Heat-bath dynamics of an Ising chain with second-neighbour coupling

Each site of an infinite chain has a spin + or −. A configuration's weight has a factor 4 for each pair of equal neighbours, 2 for each equal pair at distance 2 and 2 for each + spin. At rate 1 each site is redrawn given all the others. Bound the generator's gap Δ in equilibrium.

All bounds are rounded outwards (lower ones down, upper ones up), and net rates are rounded down. The percentage width comes from the printed bounds.

Minus the generator is H = Σhᵢ, with projectors hᵢ = 1 − (conditional average over site i). In each context, with a dot for that site, the odds of +:− are
128:1 in ++·++
32:1 in ++·+− −+·++
8:1 in ++·−+ +−·++ −+·+−
2:1 in ++·−− +−·+− −+·−+ −−·++
1:2 in +−·−+ −+·−− −−·+−
1:8 in +−·−− −−·−+
1:32 in −−·−−

Path coupling gives Δ ≥ κ if a one-site difference between two copies always heals faster, by κ, than it spreads. It spreads to a neighbour at the difference of that neighbour's two flip rates. The worst contexts, one for each net rate:
context | healing rate | spreading rates at offsets −2,−1,1,2 | net
++−+·+−−− | 1 | 32/1419, 5/9, 5/9, 1/3 | −0.467
−++−·−−+− | 1 | 1/3, 10/33, 5/9, 1/3 | −52/99
++−−·++−+ | 1 | 2/9, 5/9, 5/9, 2/9 | −5/9
++−−·++−− | 1 | 2/9, 5/9, 5/9, 1/3 | −2/3
−+−−·++−− | 1 | 1/3, 5/9, 5/9, 1/3 | −7/9
So it fails.

H² is H plus anticommutators, and only nearby ones can be negative. They obey {hᵢ,hⱼ} ≥ −c(hᵢ + hⱼ), with c the largest canonical correlation below 1 between the two sites, given the rest. The leading cases at each distance, one for each nonzero value:
context | joint weights | c²
++··++ | [[1024,8], [8,1]] | 960²/(1032·9·1032·9) = 0.0107
++··+− | [[256,8], [2,1]] | 240²/(264·3·258·9) = 0.0313
++··−+ | [[32,4], [1,2]] | 60²/(36·3·33·6) = 50/297
+−··+− | [[8,1], [1,2]] | 15²/(9·3·9·3) = 25/81
−+··+− | [[64,2], [2,1]] | 60²/(66·3·66·3) = 0.0918
++·+·−− | [[128,64], [1,2]] | 192²/(192·3·129·66) = 32/4257
++·−·++ | [[16,2], [2,1]] | 12²/(18·3·18·3) = 4/81
++·−·+− | [[8,4], [1,2]] | 12²/(12·3·9·6) = 2/27
++·−·−− | [[8,64], [1,32]] | 192²/(72·33·9·96) = 16/891
−+·+·+− | [[256,8], [8,1]] | 192²/(264·9·264·9) = 64/9801
−+·+·−− | [[32,16], [1,2]] | 48²/(48·3·33·18) = 8/297
−+·−·+− | [[2,1], [1,2]] | 3²/(3·3·3·3) = 1/9
So c ≤ 5/9 and 1/3 at distances 1 and 2: H² ≥ (1 − 2Σc)H has coefficient −7/9 and fails.

The transfer matrix on ++, +−, −+, −− is [[16,1,0,0], [0,0,4,4], [8,2,0,0], [0,0,2,8]]. From x⁴ − 24x³ + 120x² + 144x − 576 = 0 its top eigenvalue is 16.16, with left vector (1, 0.06434, 0.01983, 0.03154) and right (1, 0.1587, 0.5147, 0.1262). Unrounded, these give P(+++) = 0.967, P(++−) = 0.00958, P(+−+) = 0.00800, P(+−−) = 0.00196, P(−++) = 0.00958, P(−+−) = 0.000380, P(−−+) = 0.00196, P(−−−) = 0.00192, which add up to 1 before rounding.

Upper bounds. A test function Σₓe^(ikx)uₓ gives Δ ≤ f/S, its Dirichlet form over its variance, per site. Below, [w] is 1 where the string w occurs and 0 elsewhere. For u = [−−−] at k = 0, f sums probability × rate × |change|² over one direction of each move that contributes: ++(−→+)−− 0.000934 × 2/3 × 1; −+(−→+)−− 0.0000371 × 1/3 × 1; +−(−→+)−+ 0.000490 × 1/3 × 1; +−(−→+)−− 0.000481 × 1/9 × 4; −−(−→+)++ 0.000934 × 2/3 × 1; −−(−→+)+− 0.0000371 × 1/3 × 1; −−(−→+)−+ 0.000481 × 1/9 × 4; −−(−→+)−− 0.000472 × 1/33 × 9. S is the Fourier sum of the covariances at all distances, and both come from unrounded values. The best few distinct bounds from each length of string, with k the best multiple of π/2 or π/3 for each u:
u | mean | covariance at distance 0, 1, … | k | S | f | Δ ≤
spin | 0.972 | 0.0546, 0.0148, 0.00845 | 0 | 0.1173 | 0.04490 | 0.383
[++] | 0.976 | 0.0232, 0.0137, 0.00417 | 0 | 0.0675 | 0.0347 | 0.515
[−−] | 0.00389 | 0.00387, 0.00191, 0.000937 | 0 | 0.01146 | 0.004153 | 0.363
[+++] | 0.967 | 0.0323, 0.0228, 0.0134 | 0 | 0.1213 | 0.07135 | 0.589
[−−−] | 0.00192 | 0.00192, 0.000949, 0.000468 | 0 | 0.00568 | 0.00199 | 0.351
[−−−−] | 0.000952 | 0.000951, 0.000471, 0.000233, 0.000115 | 0 | 0.002814 | 0.001029 | 0.366
Optimizing u on 3, 4, 5, 7, 9 sites (4, 8, 16, 64, 256 parameters, 0.6 s) gives Δ ≤ 0.265, 0.242, 0.230, 0.217, 0.210 at k = 0.

Lower bounds. Let εₘ be the least nonzero level of m consecutive terms with the worst fixed boundary. Terms more than 2 apart commute, so their products are ≥ 0, and ‖h‖ ≤ 1. Squaring the block and adding its translates, as Knabe did, then gives Δ ≥ (mεₘ − 2²)/(m − 2), which no length below makes positive. A semidefinite program also finds a γ for which H² − γH splits into positive m-term pieces and positive distant products, so Δ ≥ γ.
m | largest matrix | εₘ ≥ | that boundary | unknowns in the program | γ | seconds
3 | 8 | 0.1912 | +−…−+ | 96 | fails (≈ −0.074) | 0.03
4 | 16 | 0.1063 | +−…−+ | 448 | fails (≈ −0.021) | 0.08
5 | 32 | 0.0783 | +−…−+ | 1920 | 0.0135 | 2
6 | 64 | 0.0665 | +−…−− | 7936 | 0.0388 | 86
7 | 128 | 0.0569 | −−…−− | – | not run | 0.1
8 | 256 | 0.0510 | −−…−− | – | not run | 0.5

So 0.0388 ≤ Δ ≤ 0.210, a width of 82% of the upper bound.